Proving Temple's hypothesis for ¹Σ⁺, ³Σ⁺ and ³Π in BLiH⁷⁺ (line with spacings R and 3R/2, R = 0.8 bohr)

Two electrons move in the continuum around fixed nuclei: B, H and Li lie on a line in that order, with spacings R and 3R/2, where R = 0.8. In atomic units Ĥ = h₁ + h₂ + 1/r₁₂, with h = −∇²/2 − 5/r_B − 1/r_H − 3/r_Li. Energies omit the nuclear repulsion, 5/0.8 + 3/1.2 + 15/2 = 16.25. The point group is C∞v, of whose rotations about the z axis only multiples of 45° are used to sort the states. In each of the sectors ¹Σ⁺ (totally symmetric), ³Σ⁺ and ³Π (transforming like x), the levels are E₀ ≤ E₁ ≤ …, with each multiplet counted once. How much repulsion must a bound on E₁ keep for Temple's inequality to bound E₀?

Bounds are rounded outwards (lower ones and ρ down, upper ones up). Gaps and widths come from the printed numbers, and the gaps are rounded up.

For a normalized ψ of K symmetrized correlated Gaussians, λ = ⟨Ĥ⟩ is an upper bound and r = (Ĥ − λ)ψ is the residual. If λ < ρ ≤ E₁, then (Ĥ − E₀)(Ĥ − ρ) ≥ 0, which gives Temple's E₀ ≥ λ − ‖r‖²/(ρ − λ). Even with half its kinetic energy, h is certified to stay above −32. So with T the electrons' kinetic energy and any s > 0, Ĥ + c ≥ (T + s)/2 for c = 64 + s/2. Dividing the product by Ĥ + c discounts the residual's short wavelengths, and gives the weighted bound E₀ ≥ λ − μ(ρ + c)/(ρ − λ) for a certified μ ≥ 2⟨r|(T + s)⁻¹|r⟩. Both norms are rounded up far enough to cover the rounding of λ.

The states of h below −1.95 are counted by the eigenvalues above 1 of its Birman–Schwinger kernel. Expanding that in 1950 Sturmians, with a bound on the rest, shows that eigenvalue number 29 is at most 0.97, so there are only 28: 10×σ + 5×π + 3×δ + φ. Gaussian orbitals |i⟩ approximate those, and 3×π + 6×σ + δ more, marked °, allow for correlation. Bounds on their residuals prove h ≥ Σ eᵢ|i⟩⟨i| − 1.95(1 − P), where P projects on all 42. These are the main ones used below, with their radius about the centre of charge, their mean inverse distance from each kind of centre (which shows where they sit) and their e:

orbital | √⟨r²⟩ | ⟨1/r_B⟩ | ⟨1/r_H⟩ | ⟨1/r_Li⟩ | e
1σ | 0.816 | 4.99 | 1.28 | 0.50 | −15.278
2σ | 1.20 | 0.64 | 1.11 | 2.59 | −8.050
3σ | 0.938 | 1.29 | 1.83 | 1.27 | −6.660
1π | 1.14 | 1.30 | 1.05 | 0.54 | −5.604
4σ | 1.6 | 1.33 | 0.76 | 0.41 | −5.015
2π | 1.5 | 0.70 | 0.79 | 0.86 | −4.080
5σ | 1.8 | 0.66 | 0.83 | 0.72 | −3.648
6σ | 1.5 | 0.87 | 0.89 | 1.00 | −3.493
7σ | 2.3 | 0.52 | 0.63 | 0.76 | −3.045
3π | 2.2 | 0.65 | 0.62 | 0.42 | −2.975
4π | 2.0 | 0.62 | 0.60 | 0.67 | −2.795
5π | 2.8 | 0.44 | 0.47 | 0.48 | −2.318
10σ | 3.0 | 0.47 | 0.48 | 0.53 | −2.039
11σ° | 1.7 | 0.76 | 1.80 | 1.76 | −1.484
7π° | 1.6 | 1.21 | 0.87 | 1.30 | −1.149
8π° | 1.6 | 1.62 | 0.94 | 0.94 | −0.589
16σ° | 0.89 | 4.89 | 1.96 | 0.92 | 5.853

Without repulsion a configuration has its bare energy, the sum of its e. A state with an electron outside P is only known to lie above −15.278 − 1.95 = −17.228, a ceiling on every bound from these orbitals. Bazley's projection restores part of the repulsion: by Cauchy–Schwarz, 1/r₁₂ is at least the operator that is (Q r₁₂ Q)⁻¹ on a set Q of configurations and 0 elsewhere, so that replacement lowers every level. A bound is set either by an eigenvalue of the matrix inside Q or by something left outside. Q starts from the lowest two configurations. Each later step adds the lowest one outside if that holds the bound down, and otherwise the one that gains most at that step. The first few give a certificate: with their bare energies D on a diagonal and a rounded matrix M ≥ Q r₁₂ Q, completing squares in D + M⁻¹ − x leaves as many negative ones as there are eigenvalues below x. That is done with the exact M⁻¹ and shown rounded, without terms under 0.0005, and rounding M and x can leave it a little below the table's row for the same configurations. The conclusions use each table's last row, and not these short certificates. Each table also shows how far below λ the two bounds on E₀ fall with that ρ, rounded up.

¹Σ⁺ has 16·17/2 (σ⊗σ) + 8·9/2 (π⊗π) + 4·5/2 (δ⊗δ) + 1·2/2 (φ⊗φ) = 183 configurations. With K = 128 (5.6 s), λ = −27.5843750, ‖r‖² = 3.10, s = 20, c = 74 and μ = 4.36×10⁻⁶.

added to Q | its bare energy | ρ set by | ρ | ρ − λ | Temple gap | weighted gap
nothing |  | 1σ 2σ | −23.328 | 4.2563750 | 0.729 | 0.0000520
(1σ)² | −15.278 − 15.278 = −30.556 | 1σ 2σ | −23.328 | 4.2563750 | 0.729 | 0.0000520
1σ 2σ | −15.278 − 8.050 = −23.328 | Q's matrix | −22.774 | 4.8103750 | 0.645 | 0.0000465
1σ 3σ | −15.278 − 6.660 = −21.938 | Q's matrix | −22.750 | 4.8343750 | 0.642 | 0.0000463
1σ 5σ | −15.278 − 3.648 = −18.926 | Q's matrix | −22.747 | 4.8373750 | 0.641 | 0.0000462
2σ 3σ | −8.050 − 6.660 = −14.710 | Q's matrix | −22.745 | 4.8393750 | 0.641 | 0.0000462
1σ 16σ° | −15.278 + 5.853 = −9.425 | Q's matrix | −22.743 | 4.8413750 | 0.641 | 0.0000462
all 183 |  | Q's matrix | −22.733 | 4.8513750 | 0.639 | 0.0000461

Dropping the repulsion already gives ρ > λ. For the first three, with x = −22.751:

rows of M | rows of M⁻¹, to four decimals | diagonal of D + M⁻¹ − x
0.440  −0.039  −0.080 | 2.3163  0.0941  0.1938 | −5.4887
−0.039  1.810  −0.413 | 0.0941  0.6053  0.2226 | 0.0283
−0.080  −0.413  1.157 | 0.1938  0.2226  0.9572 | 1.7702

The quadratic form is about −5.489(v₁ − 0.017v₂ − 0.035v₃)² + 1.777(v₃ + 0.127v₂)² + 0.0012v₂². Outside Q nothing is below 1σ 4σ at −20.293, so E₁ ≥ −22.751, against the table's −22.750.

³Σ⁺ has 16·15/2 (σ⊗σ) + 8·7/2 (π⊗π) + 4·3/2 (δ⊗δ) = 154 configurations. With K = 256 (20 s), λ = −22.727365, ‖r‖² = 2.12, s = 20, c = 74 and μ = 5.25×10⁻⁶.

added to Q | its bare energy | ρ set by | ρ | ρ − λ | Temple gap | weighted gap
nothing |  | 1σ 3σ | −21.938 | 0.789365 | 2.69 | 0.000347
1σ 2σ | −15.278 − 8.050 = −23.328 | 1σ 3σ | −21.938 | 0.789365 | 2.69 | 0.000347
1σ 3σ | −15.278 − 6.660 = −21.938 | Q's matrix | −21.024 | 1.703365 | 1.25 | 0.000164
1σ 6σ | −15.278 − 3.493 = −18.771 | Q's matrix | −20.991 | 1.736365 | 1.23 | 0.000161
1σ 7σ | −15.278 − 3.045 = −18.323 | Q's matrix | −20.984 | 1.743365 | 1.22 | 0.000160
1σ 10σ | −15.278 − 2.039 = −17.317 | Q's matrix | −20.977 | 1.750365 | 1.22 | 0.000160
1σ 11σ° | −15.278 − 1.484 = −16.762 | Q's matrix | −20.970 | 1.757365 | 1.21 | 0.000159
all 154 |  | Q's matrix | −20.905 | 1.822365 | 1.17 | 0.000153

Dropping the repulsion already gives ρ > λ. For the first three, with x = −20.992:

rows of M | rows of M⁻¹, to four decimals | diagonal of D + M⁻¹ − x
1.817  −0.394  0.032 | 0.5932  0.1995  0.0234 | −1.7428
−0.394  1.207  −0.303 | 0.1995  0.9328  0.1560 | −0.0132
0.032  −0.303  1.771 | 0.0234  0.1560  0.5909 | 2.8119

The quadratic form is about 2.812(v₃ + 0.008v₁ + 0.055v₂)² − 1.743(v₁ − 0.114v₂)² + 0.0007v₂². Outside Q nothing is below 1σ 4σ at −20.293, so E₁ ≥ −20.992, against the table's −20.991.

³Π has 16·8 (σ⊗π) + 8·4 (π⊗δ) + 4·1 (δ⊗φ) = 164 configurations. With K = 256 (30 s), λ = −19.77812, ‖r‖² = 3.16, s = 20, c = 74 and μ = 2.87×10⁻⁵. This ψ also reaches ³Φ, which Bazley's bound puts above −17.228.

added to Q | its bare energy | ρ set by | ρ | ρ − λ | Temple gap | weighted gap
nothing |  | 1σ 2π | −19.358 | 0.42012 | 7.53 | 0.00374
1σ 1π | −15.278 − 5.604 = −20.882 | 1σ 2π | −19.358 | 0.42012 | 7.53 | 0.00374
1σ 2π | −15.278 − 4.080 = −19.358 | Q's matrix | −18.775 | 1.00312 | 3.16 | 0.00159
1σ 4π | −15.278 − 2.795 = −18.073 | Q's matrix | −18.758 | 1.02012 | 3.10 | 0.00156
1σ 5π | −15.278 − 2.318 = −17.596 | Q's matrix | −18.748 | 1.03012 | 3.07 | 0.00154
1σ 8π° | −15.278 − 0.589 = −15.867 | Q's matrix | −18.736 | 1.04212 | 3.04 | 0.00153
1σ 7π° | −15.278 − 1.149 = −16.427 | Q's matrix | −18.726 | 1.05212 | 3.01 | 0.00151
all 164 |  | Q's matrix | −18.711 | 1.06712 | 2.97 | 0.00149

Dropping the repulsion already gives ρ > λ. For the first three, with x = −18.76:

rows of M | rows of M⁻¹, to four decimals | diagonal of D + M⁻¹ − x
1.034  −0.239  −0.109 | 1.0096  0.1485  0.0776 | −1.1124
−0.239  1.818  −0.369 | 0.1485  0.5920  0.1104 | −0.0060
−0.109  −0.369  2.125 | 0.0776  0.1104  0.4937 | 1.1807

The quadratic form is about 1.181(v₃ + 0.066v₁ + 0.094v₂)² − 1.117(v₁ − 0.126v₂)² + 0.0015v₂². Outside Q nothing is below 1σ 3π at −18.253, so E₁ ≥ −18.76, against the table's −18.758.

Below, E₀ is enclosed by λ and the smallest gap. Separate Ritz calculations bound E₁ from above. The width of E₀'s enclosure is given relative to the ionization energy (the ion's ground energy, from a separate trial function, less this level's upper bound: −15.270 + 27.584 = 12.314 for ¹Σ⁺, −15.270 + 22.727 = 7.457 for ³Σ⁺, −15.270 + 19.778 = 4.508 for ³Π).

sector | leading configurations of E₀ → E₁ (uncertified) | E₀ | width | E₁ | E₁ − E₀
¹Σ⁺ | (1σ)² (98%) → 1σ 2σ (97%) | [−27.5844211, −27.5843750] | 0.00037% | [−22.733, −22.713] | [4.851, 4.872]
³Σ⁺ | 1σ 2σ (98%) → 1σ 3σ (97%) | [−22.727518, −22.727365] | 0.0021% | [−20.905, −20.879] | [1.822, 1.849]
³Π | 1σ 1π (96%) → 1σ 2π (94%) | [−19.77961, −19.77812] | 0.033% | [−18.711, −18.686] | [1.067, 1.094]

The second Ritz value of ψ's Gaussians, −22.532 in ¹Σ⁺, is above E₁ and would be a false ρ. The lowest triplet is ³Σ⁺, as the same methods give ³Π ≥ −19.77961, ³Δ ≥ −17.950 and at least −17.228 in every other sector.